Three charges: a lower bound from the local energy, built term by term

Particles 1 and 2 move with masses 1 and 0.25 and charges −1 and −2, around a fixed particle 3 of charge 4. The distances of 1 and 2 from 3 are a and b, and from each other u. Throughout, ∇² stands for Σ∇ᵢ²/mᵢ and ∇f·∇g for Σ∇ᵢf·∇ᵢg/mᵢ, summed over the moving particles. E is the ground-state energy. In units with ħ = 1, in which the Coulomb energy of unit charges at unit distance is 1,
  H = −∇²/2 + V, with V = −4/a − 8/b + 2/u.
A large variational calculation gives E ≈ −13.0173 (computed), and the continuum starts at −8. The task is to prove a lower bound without a basis set.

The configurations are |a − b| ≤ u ≤ a + b. The cosines of the triangle's angles at 1, 2 and 3 are c₁ = (a² + u² − b²)/(2au), c₂ = (b² + u² − a²)/(2bu) and c = (a² + b² − u²)/(2ab). The lowest state is unique and has no nodes, so it is a function of a, b and u. With Δ = ∇²,
  |∇a|² = 1, |∇b|² = 4, |∇u|² = 5, ∇a·∇b = 0, ∇a·∇u = c₁, ∇b·∇u = 4c₂, Δa = 2/a, Δb = 8/b, Δu = 10/u.

The local energy of φ = exp(−S) is
  W = Hφ/φ = V + ΔS/2 − |∇S|²/2.
For any state ψ of this form, integration by parts gives ⟨ψ|H − W|ψ⟩ = ∫|∇ψ − ψ∇φ/φ|²/2 ≥ 0, so E ≥ inf W (Barta's inequality). Here S must be finite inside the region. It may have cusps, but no kink across a surface, which would add a delta function to W. W is concave in the coefficients of S, so optimizing them is a convex problem with one constraint for each configuration, and only a few constraints are active. Adding a multiple of f to S changes W at the rate Δf/2 − ∇S·∇f. It can raise the best bound by at most its coefficient times the sum of these rates, weighted by the active constraints' Lagrange multipliers. Limits are for ε → 0⁺. Where W diverges, the constraint is that its leading coefficient is not negative, and the rates are those of that coefficient. The rates use the printed coefficients. Multipliers and optimized values are only computed. The multipliers add up to 1, apart from those where W diverges, and negligible ones are left out. “Proved” means that W ≥ the bound, with its denominators cleared, was verified rigorously for all configurations by Bernstein subdivision. Proved bounds are rounded down, and the gaps and their percentages come from the bounds and E as printed.

Start with S = αa + βb + γu, for which
  W = (α − 4)/a + 4(β − 2)/b + (5γ + 2)/u − α²/2 − 2β² − 5γ²/2 − αγc₁ − 4βγc₂.
With γ = 0, β = 2 and α = 4, E ≥ −16 is proved, which leaves a gap of 3.0 to the computed E.
At the optimum, the active constraints are:
  (1) a = 0.5, b = 1/ε + 0.5, u = 1/ε (particle 2 far away, in line on the same side of 3): W → −α²/2 + αγ − 2β² − 4βγ − 5γ²/2 + 2α − 8, multiplier 0.5
  (2) a = 1/ε + 0.5, b = 0.5, u = 1/ε (particle 1 far away, in line on the same side of 3): W → −α²/2 − αγ − 2β² + 4βγ − 5γ²/2 + 8β − 16, multiplier 0.5
  (3) a = ε, b = 0.5 + ε, u = 0.5 (particle 1 at 3, in line on the same side of 3): εW → α − 4, multiplier 3
  (4) a = 0.5 + ε, b = ε, u = 0.5 (particle 2 at 3, in line on the same side of 3): εW → 4β − 8, multiplier 1
Constraint (1) lies on a = ℓ, b = 1/ε + ℓ, u = 1/ε for some ℓ, where
  W → (α − 4)/ℓ − (α − γ)²/2 − 2(β + γ)².

Each new term comes from a scan of simple ones, with constants sized from the variational wave function. Every candidate in turn is added, with all the coefficients roughly optimized, and one is picked by how much of the gap it closes, with a penalty for a long Δf. The other candidates shown are sampled afterwards, favouring those that gain, but leaving out any that beat it or nearly tie. Pairs of the candidates shown are tried too, though some may be skipped. A pair is kept only if it looks clearly better than those tried that include the term picked and have no tiny coefficient. The search also tries dropping a term that it added earlier, or changing any constant in it. These tries are reported only when they are adopted.

Round 1. About 180 candidates are tried for a term δf, including these:
  f = (a − b)²/(0.5 + a + b)², Δf = 4(a − b)/(a(0.5 + a + b)²) − 16(a − b)/(b(0.5 + a + b)²) + 10/(0.5 + a + b)² − 4(a − b)²/(a(0.5 + a + b)³) − 16(a − b)²/(b(0.5 + a + b)³) + 24(a − b)/(0.5 + a + b)³ + 30(a − b)²/(0.5 + a + b)⁴.
  f = u²/(a + b), Δf = 30/(a + b) − 2u²/(a(a + b)²) − 8u²/(b(a + b)²) − 4u(c₁ + 4c₂)/(a + b)² + 10u²/(a + b)³.
  f = b²/(a + u), Δf = 24/(a + u) − 2b²/(a(a + u)²) − 10b²/(u(a + u)²) − 16bc₂/(a + u)² + 4b²(3 + c₁)/(a + u)³.
  f = u²/(5 + a + b), Δf = 30/(5 + a + b) − 2u²/(a(5 + a + b)²) − 8u²/(b(5 + a + b)²) − 4u(c₁ + 4c₂)/(5 + a + b)² + 10u²/(5 + a + b)³.
  f = ab/(a + b), Δf = 8a/(b(a + b)) + 2b/(a(a + b)) − 16a/(a + b)² − 4b/(a + b)² + 10ab/(a + b)³.
Two more from the sample are left out, because their weighted sums of rates are unreliable.
With all the coefficients optimized again:
  f | rates at (1), (2), (3), (4) | weighted sum | best δ | bound
  (a − b)²/(0.5 + a + b)² | 0, 0, −1.5, −6 | −11 | no gain (meaning under about 1% of what is left to gain)
  u²/(a + b) | 2, 12, −1, −4 | 0 | no gain
  b²/(a + u) | −10, 0, −1, 0 | −8 | −0.22 | −15.24
  u²/(5 + a + b) | 2, 12, −0.0083, −0.033 | 6.9 | no gain
  ab/(a + b) | −2, 0, 1, 4 | 6 | 0.20 | −15.31
Keep b²/(a + u), so that S = αa + βb + γu + δb²/(a + u).
With δ = −0.2, γ = −0.005, β = 2 and α = 3.81, E ≥ −15.3 is proved, which leaves a gap of 2.3.
At the optimum, the active constraints are:
  (1) a = 1/ε² + 1/ε, b = 1/ε, u = 1/ε² (both far away, in line on the same side of 3): W → −α²/2 − αγ − 2β² + 4βγ − 5γ²/2, multiplier 0.62
  (2) a = 1/ε, b = 1/ε², u = 1/ε² + 1/ε (both far away, in line on opposite sides of 3): W → −α²/2 − αγ + 2αδ − 2β² − 4βγ − 4βδ − 5γ²/2 − 2γδ − 4δ², multiplier 0.38
  (3) a = 1/ε + ε, b = ε, u = 1/ε (particle 2 at 3, particle 1 far away, in line on the same side of 3): εW → 4β − 8, multiplier 1.5
  (4) a = 0.096ε, b = ε, u = 1.096ε (both at 3, in line on opposite sides of 3): the coefficient of 1/ε in W, multiplier 0.38

Round 2. About 180 candidates are tried for a term ηf, including these:
  f = ln(1 + a), Δf = 2/(a(1 + a)) − 1/(1 + a)².
  f = (b − u)³/(1 + a)², Δf = 24(b − u)²/(b(1 + a)²) − 30(b − u)²/(u(1 + a)²) + 6(9 − 8c₂)(b − u)/(1 + a)² − 4(b − u)³/(a(1 + a)³) + 12c₁(b − u)²/(1 + a)³ + 6(b − u)³/(1 + a)⁴.
  f = (b − u)²/(1 + a), Δf = 16(b − u)/(b(1 + a)) − 20(b − u)/(u(1 + a)) + 2(9 − 8c₂)/(1 + a) − 2(b − u)²/(a(1 + a)²) + 4c₁(b − u)/(1 + a)² + 2(b − u)²/(1 + a)³.
  f = (u − a)³/(0.3 + b)², Δf = −6(u − a)²/(a(0.3 + b)²) + 30(u − a)²/(u(0.3 + b)²) + 12(3 − c₁)(u − a)/(0.3 + b)² − 16(u − a)³/(b(0.3 + b)³) − 48c₂(u − a)²/(0.3 + b)³ + 24(u − a)³/(0.3 + b)⁴.
  f = abu/(2 + a + b + u)³.
  f = ln(2 + (a − b)²), Δf = 4(a − b)/(a(2 + (a − b)²)) − 16(a − b)/(b(2 + (a − b)²)) + 10/(2 + (a − b)²) − 20(a − b)²/(2 + (a − b)²)².
With all the coefficients optimized again:
  f | rates at (1), (2), (3), (4) | weighted sum | best η | bound
  ln(1 + a) | 0, 0, 0, 10 | 3.8 | 1.1 | −14.33
  (b − u)³/(1 + a)² | −44, 4.2, 12, 0 | −7.7 | −0.012 | −15.17
  (b − u)²/(1 + a) | 28, −4.2, −8, 0 | 3.8 | 0.032 | −15.14
  (u − a)³/(0.3 + b)² | 8.0, −7.2, 0, 0 | 2.2 | no gain
  abu/(2 + a + b + u)³ | 0, 0, 0, 0 | 0 | no gain
  ln(2 + (a − b)²) | 0, 0, 0, 0 | 0 | no gain
Keep ln(1 + a), so that S = αa + βb + γu + δb²/(a + u) + η ln(1 + a).
With η = 1, δ = −0.2, γ = −0.16, β = 2.06 and α = 2.9, E ≥ −14.4 is proved, which leaves a gap of 1.4.
At the optimum, the active constraints are:
  (1) a = 0.18, b = 1/ε, u = 1/ε + 0.18 (particle 2 far away, in line on opposite sides of 3): multiplier 0.46
  (2) a = 0.817, b = 0.226, u = 0.591 (in line on the same side of 3): multiplier 0.43
  (3) a = 0.18, b = 1/ε + 0.05, u = 1/ε + 0.13 (particle 2 far away, 116° apart as seen from 3): multiplier 0.11
Constraint (1) lies on a = ℓ, b = 1/ε, u = 1/ε + ℓ for some ℓ, where
  W → (α − δ − 4)/ℓ − 2(β + γ + δ)² + η/(ℓ(1 + ℓ)) − η/(2(1 + ℓ)²) − (α + γ − 2δ + η/(1 + ℓ))²/2.

Round 3. About 180 candidates are tried for a term ζf, including these:
  f = (a − b)²/(1 + u), Δf = 4(a − b)/(a(1 + u)) − 16(a − b)/(b(1 + u)) + 10/(1 + u) − 10(a − b)²/(u(1 + u)²) + 4(4c₂ − c₁)(a − b)/(1 + u)² + 10(a − b)²/(1 + u)³.
  f = (b − u)²/(1 + a)², Δf = 16(b − u)/(b(1 + a)²) − 20(b − u)/(u(1 + a)²) + 2(9 − 8c₂)/(1 + a)² − 4(b − u)²/(a(1 + a)³) + 8c₁(b − u)/(1 + a)³ + 6(b − u)²/(1 + a)⁴.
  f = a²/(0.5 + b + u)², Δf = 6/(0.5 + b + u)² − 16a²/(b(0.5 + b + u)³) − 20a²/(u(0.5 + b + u)³) − 8ac₁/(0.5 + b + u)³ + 6a²(9 + 8c₂)/(0.5 + b + u)⁴.
  f = b(u − a)/(0.5 + a + u).
  f = ln(1 + b² + u²), Δf = 2(27 + 8a² + 11b² + 9u²)/(1 + b² + u²)².
  f = (a − b)²/(5 + a + b)³, Δf = 4(a − b)/(a(5 + a + b)³) − 16(a − b)/(b(5 + a + b)³) + 10/(5 + a + b)³ − 6(a − b)²/(a(5 + a + b)⁴) − 24(a − b)²/(b(5 + a + b)⁴) + 36(a − b)/(5 + a + b)⁴ + 60(a − b)²/(5 + a + b)⁵.
  f = (a − b)²/(1 + a + b)³, Δf = 4(a − b)/(a(1 + a + b)³) − 16(a − b)/(b(1 + a + b)³) + 10/(1 + a + b)³ − 6(a − b)²/(a(1 + a + b)⁴) − 24(a − b)²/(b(1 + a + b)⁴) + 36(a − b)/(1 + a + b)⁴ + 60(a − b)²/(1 + a + b)⁵.
With all the coefficients optimized again:
  f | rates at (1), (2), (3) | weighted sum | best ζ | bound
  (a − b)²/(1 + u) | −5.9, −9.0, −8.2 | −7.5 | −0.12 | −13.69
  (b − u)²/(1 + a)² | −0.76, 6.1, 0.42 | 2.3 | 0.18 | −14.00
  a²/(0.5 + b + u)² | 0, −16, 0 | −6.9 | −0.13 | −13.81
  b(u − a)/(0.5 + a + u) | −9.9, −1.7, −10 | −6.4 | −0.15 | −13.73
  ln(1 + b² + u²) | 0, 20, 0 | 8.6 | 0.075 | −14.01
  (a − b)²/(5 + a + b)³ | 0, −0.033, 0 | −0.014 | −15 | −14.17
  (a − b)²/(1 + a + b)³ | 0, −0.48, 0 | −0.21 | −0.35 | −14.27
Keep (a − b)²/(1 + u), so that S = αa + βb + γu + δb²/(a + u) + η ln(1 + a) + ζ(a − b)²/(1 + u).
With ζ = −0.12, η = 1.3, δ = −0.08, γ = −0.19, β = 2 and α = 2.76, E ≥ −13.71 is proved, which leaves a gap of 0.69.
At the optimum, the active constraints are:
  (1) a = 0.21, b = 0.859, u = 0.899 (94° apart as seen from 3): multiplier 0.67
  (2) a = 0.88, b = 0.33, u = 0.55 (in line on the same side of 3): multiplier 0.12
  (3) a = 0.29, b = 1/ε, u = 1/ε + 0.29 (particle 2 far away, in line on opposite sides of 3): multiplier 0.11
  (4) a = 1/ε² + 1/ε, b = 1/ε, u = 1/ε² (both far away, in line on the same side of 3): W → −α²/2 − αγ − αζ − 2β² + 4βγ + 4βζ − 5γ²/2 − 5γζ − 5ζ²/2, multiplier 0.1
  (5) a = ε + ε², b = ε², u = ε (both at 3, in line on the same side of 3): ε²W → 4β − 8, multiplier 0.64

Round 4. Try other constants in the term ln(1 + a), written as ln(k + a):
  k = 0.2: −14.20
  k = 0.5: −13.88
  k = 3: −13.58
Keep k = 3, so that S = αa + βb + γu + δb²/(a + u) + η ln(3 + a) + ζ(a − b)²/(1 + u).
With ζ = −0.16, η = 6, δ = −0.07, γ = −0.188, β = 2 and α = 1.93, E ≥ −13.6 is proved, which leaves a gap of 0.58.
At the optimum, the active constraints are:
  (1) a = 0.21, b = 0.75, u = 0.78 (90° apart as seen from 3): multiplier 0.57
  (2) a = 0.36, b = 1/ε, u = 1/ε + 0.36 (particle 2 far away, in line on opposite sides of 3): multiplier 0.22
  (3) a = 1.14, b = 0.49, u = 0.65 (in line on the same side of 3): multiplier 0.21
  (4) a = ε + ε², b = ε², u = ε (both at 3, in line on the same side of 3): ε²W → 4β − 8, multiplier 0.59
  (5) a = ε², b = ε + ε², u = ε (both at 3, in line on the same side of 3): ε²W → α − δ + η/3 − 4, multiplier 0.3

Round 5. About 180 candidates are tried for a term κf, including these:
  f = ln(0.3 + (b − u)²), Δf = 16(b − u)/(b(0.3 + (b − u)²)) − 20(b − u)/(u(0.3 + (b − u)²)) + 2(9 − 8c₂)/(0.3 + (b − u)²) + 4(8c₂ − 9)(b − u)²/(0.3 + (b − u)²)².
  f = a(b − u)/(2 + b + u).
  f = ln(5 + a² + u²), Δf = 4(45 + 7a² + b² + 3u²)/(5 + a² + u²)².
  f = ln(0.5 + a + b), Δf = 2/(a(0.5 + a + b)) + 8/(b(0.5 + a + b)) − 5/(0.5 + a + b)².
  f = ab/(1 + a + b), Δf = 8a/(b(1 + a + b)) + 2b/(a(1 + a + b)) − 16a/(1 + a + b)² − 4b/(1 + a + b)² + 10ab/(1 + a + b)³.
  f = bu/(b + u), Δf = −2(4a²bu − 5b⁴ − 4b³u − 4bu³ − 4u⁴)/(bu(b + u)³).
With all the coefficients optimized again:
  f | rates at (1), (2), (3), (4), (5) | weighted sum | best κ | bound
  ln(0.3 + (b − u)²) | 4.4, −6.0, 58, 0, 0 | 13 | 0.010 | −13.50
  a(b − u)/(2 + b + u) | −0.096, 0, −5.1, 0, 0 | −1.1 | −0.16 | −13.47
  ln(5 + a² + u²) | 0.67, 0, 2.5, 0, 0 | 0.91 | 0.12 | −13.53
  ln(0.5 + a + b) | −1.5, 0, −2.0, 8, 2 | 4.0 | 0.063 | −13.44
  ab/(1 + a + b) | −0.10, −1.4, −1.1, 0, 0 | −0.60 | −0.49 | −13.40
  bu/(b + u) | −0.78, −4.2, −1.4, 4, 0 | 0.70 | 0.090 | −13.55
Keep ab/(1 + a + b), so that S = αa + βb + γu + δb²/(a + u) + η ln(3 + a) + ζ(a − b)²/(1 + u) + κab/(1 + a + b).
With κ = −0.5, ζ = −0.28, η = 4, δ = 0.005, γ = −0.175, β = 2 and α = 2.7, E ≥ −13.42 is proved, which leaves a gap of 0.40.
At the optimum, the active constraints are:
  (1) a = 0.171, b = 0.754, u = 0.727 (74° apart as seen from 3): multiplier 0.422
  (2) a = 0.72, b = 0.42, u = 0.68 (67° apart as seen from 3): multiplier 0.39
  (3) a = 0.235, b = 1/ε, u = 1/ε + 0.235 (particle 2 far away, in line on opposite sides of 3): multiplier 0.18
  (4) a = 1/ε² + 1/ε, b = 1/ε², u = 1/ε (both far away, in line on the same side of 3): multiplier 0.008
  (5) a = ε + ε², b = ε², u = ε (both at 3, in line on the same side of 3): ε²W → 4β − 8, multiplier 0.25

Round 6. The term b²/(a + u) now adds little, as the others alone can reach −13.40.
Drop it, so that S = αa + βb + γu + η ln(3 + a) + ζ(a − b)²/(1 + u) + κab/(1 + a + b).
With κ = −0.5, ζ = −0.28, η = 4, γ = −0.173, β = 2 and α = 2.7, E ≥ −13.42 is proved, which leaves a gap of 0.40.
At the optimum, the active constraints are:
  (1) a = 0.748, b = 0.432, u = 0.69 (65° apart as seen from 3): multiplier 0.41
  (2) a = 0.165, b = 0.738, u = 0.719 (77° apart as seen from 3): multiplier 0.41
  (3) a = 0.235, b = 1/ε, u = 1/ε + 0.235 (particle 2 far away, in line on opposite sides of 3): multiplier 0.18
  (4) a = ε + ε², b = ε², u = ε (both at 3, in line on the same side of 3): ε²W → 4β − 8, multiplier 0.24

Round 7. About 170 candidates are tried for a term δf, including these:
  f = ab/(a + b).
  f = ln(5 + u²), Δf = 30/(5 + u²) − 20u²/(5 + u²)².
  f = bu/(a + b + u), Δf = −(4a⁴ − 13a²b² + 8a²bu − 12a²u² − 10ab³ − 8au³ − b⁴ + 2b³u + b²u²)/(abu(a + b + u)²).
  f = ln(3 + b²), Δf = 24/(3 + b²) − 16b²/(3 + b²)².
With all the coefficients optimized again:
  f | rates at (1), (2), (3), (4) | weighted sum | best δ | bound
  ab/(a + b) | −1.2, 0.47, 0.15, 4 | 0.69 | 0.040 | −13.39
  ln(5 + u²) | 1.7, 0.92, 0, 0 | 1.1 | 0.17 | −13.30
  bu/(a + b + u) | 0.39, −0.56, −4.2, 2 | −0.35 | −0.033 | −13.40
  ln(3 + b²) | 1.5, 0.29, 0, 0 | 0.73 | 0.10 | −13.35
Keep ln(5 + u²), so that S = αa + βb + γu + η ln(3 + a) + ζ(a − b)²/(1 + u) + κab/(1 + a + b) + δ ln(5 + u²).
With δ = 0.18, κ = −0.5, ζ = −0.29, η = 4.4, γ = −0.223, β = 2 and α = 2.57, E ≥ −13.32 is proved, which leaves a gap of 0.30.
At the optimum, the active constraints are:
  (1) a = 0.201, b = 0.765, u = 0.77 (84° apart as seen from 3): multiplier 0.38
  (2) a = 0.59, b = 0.34, u = 0.55 (66° apart as seen from 3): multiplier 0.31
  (3) a = 0.205, b = 2.106, u = 2.259 (136° apart as seen from 3): multiplier 0.27
  (4) a = 1/ε² + 1/ε, b = 1/ε², u = 1/ε (both far away, in line on the same side of 3): multiplier 0.04
  (5) a = ε + ε², b = ε², u = ε (both at 3, in line on the same side of 3): ε²W → 4β − 8, multiplier 0.22

Round 8. About 170 candidates are tried for a term νf, including these:
  f = b(u − a)/(5 + a + u).
  f = au/(0.5 + a + u)², Δf = 10a/(u(0.5 + a + u)²) + 2u/(a(0.5 + a + u)²) + 2c₁/(0.5 + a + u)² − 4a(10 + c₁)/(0.5 + a + u)³ − 4u(2 + c₁)/(0.5 + a + u)³ + 12au(3 + c₁)/(0.5 + a + u)⁴.
  f = (a − b)²/(5 + a + b)², Δf = 4(a − b)/(a(5 + a + b)²) − 16(a − b)/(b(5 + a + b)²) + 10/(5 + a + b)² − 4(a − b)²/(a(5 + a + b)³) − 16(a − b)²/(b(5 + a + b)³) + 24(a − b)/(5 + a + b)³ + 30(a − b)²/(5 + a + b)⁴.
  f = b/(5 + a + u), Δf = 8/(b(5 + a + u)) − 2b/(a(5 + a + u)²) − 10b/(u(5 + a + u)²) − 8c₂/(5 + a + u)² + 4b(3 + c₁)/(5 + a + u)³.
  f = ln(1 + a + b + u), Δf = 2/(a(1 + a + b + u)) + 8/(b(1 + a + b + u)) + 10/(u(1 + a + b + u)) − 2(5 + c₁ + 4c₂)/(1 + a + b + u)².
With all the coefficients optimized again:
  f | rates at (1), (2), (3), (4), (5) | weighted sum | best ν | bound
  b(u − a)/(5 + a + u) | 0.20, 0.47, −2.7, 25, 0 | 0.49 | no gain
  au/(0.5 + a + u)² | −0.24, −0.38, 0.12, 0, 0 | −0.18 | −0.18 | −13.280
  (a − b)²/(5 + a + b)² | 0.037, 0.073, −0.27, 0, 0 | −0.036 | −0.98 | −13.277
  b/(5 + a + u) | −0.33, 0.61, −0.40, 0, 0.8 | 0.13 | 0.89 | −13.246
  ln(1 + a + b + u) | −1.4, 2.1, −2.3, 0, 4 | 0.38 | 0.070 | −13.284
Keep b/(5 + a + u), so that S = αa + βb + γu + η ln(3 + a) + ζ(a − b)²/(1 + u) + κab/(1 + a + b) + δ ln(5 + u²) + νb/(5 + a + u).
With ν = 0.9, δ = 0.34, κ = −0.3, ζ = −0.26, η = 3.4, γ = −0.25, β = 1.82 and α = 2.87, E ≥ −13.26 is proved, which leaves a gap of 0.24.
At the optimum, the active constraints are:
  (1) a = 0.665, b = 0.398, u = 0.675 (74° apart as seen from 3): multiplier 0.41
  (2) a = 0.26, b = 1.41, u = 1.65 (155° apart as seen from 3): multiplier 0.36
  (3) a = 0.119, b = 0.623, u = 0.504 (in line on the same side of 3): multiplier 0.21
  (4) a = 1.2, b = 0.37, u = 1.57 (in line on opposite sides of 3): multiplier 0.02
  (5) a = ε + ε², b = ε², u = ε (both at 3, in line on the same side of 3): ε²W → 4β + 4ν/5 − 8, multiplier 0.072

Round 9. About 160 candidates are tried for a term τf, including these:
  f = au/(1 + a + b + u), Δf = 10a/(u(1 + a + b + u)) + 2u/(a(1 + a + b + u)) + 2c₁/(1 + a + b + u) − 2a(10 + c₁ + 4c₂)/(1 + a + b + u)² − 8au/(b(1 + a + b + u)²) − 2u(2 + c₁)/(1 + a + b + u)² + 4au(5 + c₁ + 4c₂)/(1 + a + b + u)³.
  f = ab/(1 + a + b)², Δf = 8a/(b(1 + a + b)²) + 2b/(a(1 + a + b)²) − 32a/(1 + a + b)³ − 8b/(1 + a + b)³ + 30ab/(1 + a + b)⁴.
  f = abu/(1 + a + b + u)³.
  f = au/(2 + a + b + u), Δf = 10a/(u(2 + a + b + u)) + 2u/(a(2 + a + b + u)) + 2c₁/(2 + a + b + u) − 2a(10 + c₁ + 4c₂)/(2 + a + b + u)² − 8au/(b(2 + a + b + u)²) − 2u(2 + c₁)/(2 + a + b + u)² + 4au(5 + c₁ + 4c₂)/(2 + a + b + u)³.
With all the coefficients optimized again:
  f | rates at (1), (2), (3), (4), (5) | weighted sum | best τ | bound
  au/(1 + a + b + u) | −0.21, −0.18, 0.66, −2.6, 0 | −0.064 | no gain
  ab/(1 + a + b)² | −0.31, −0.15, 0.45, −0.050, 0 | −0.088 | −0.33 | −13.225
  abu/(1 + a + b + u)³ | −0.065, −0.019, 0.038, −0.0030, 0 | −0.026 | −2.0 | −13.201
  au/(2 + a + b + u) | −0.066, −0.17, 0.50, −2.2, 0 | −0.027 | no gain
Keep abu/(1 + a + b + u)³, so that S = αa + βb + γu + η ln(3 + a) + ζ(a − b)²/(1 + u) + κab/(1 + a + b) + δ ln(5 + u²) + νb/(5 + a + u) + τabu/(1 + a + b + u)³.
With τ = −2, ν = 0.8, δ = 0.3, κ = −0.3, ζ = −0.284, η = 3.6, γ = −0.239, β = 1.8404 and α = 2.82, E ≥ −13.207 is proved, which leaves a gap of 0.19.

In all, S = 2.82a + 1.8404b − 0.239u + 3.6 ln(3 + a) − 0.284(a − b)²/(1 + u) − 0.3ab/(1 + a + b) + 0.3 ln(5 + u²) + 0.8b/(5 + a + u) − 2abu/(1 + a + b + u)³
gives E ≥ −13.207. The gap is 6.4% of the first one, and 3.8% of the binding energy. Optimized, all the terms give −13.201, and leaving out one that was added earlier would give:
  without ln(3 + a): −14.37
  without (a − b)²/(1 + u): −14.26
  without ab/(1 + a + b): −13.31
  without ln(5 + u²): −13.35
  without b/(5 + a + u): −13.27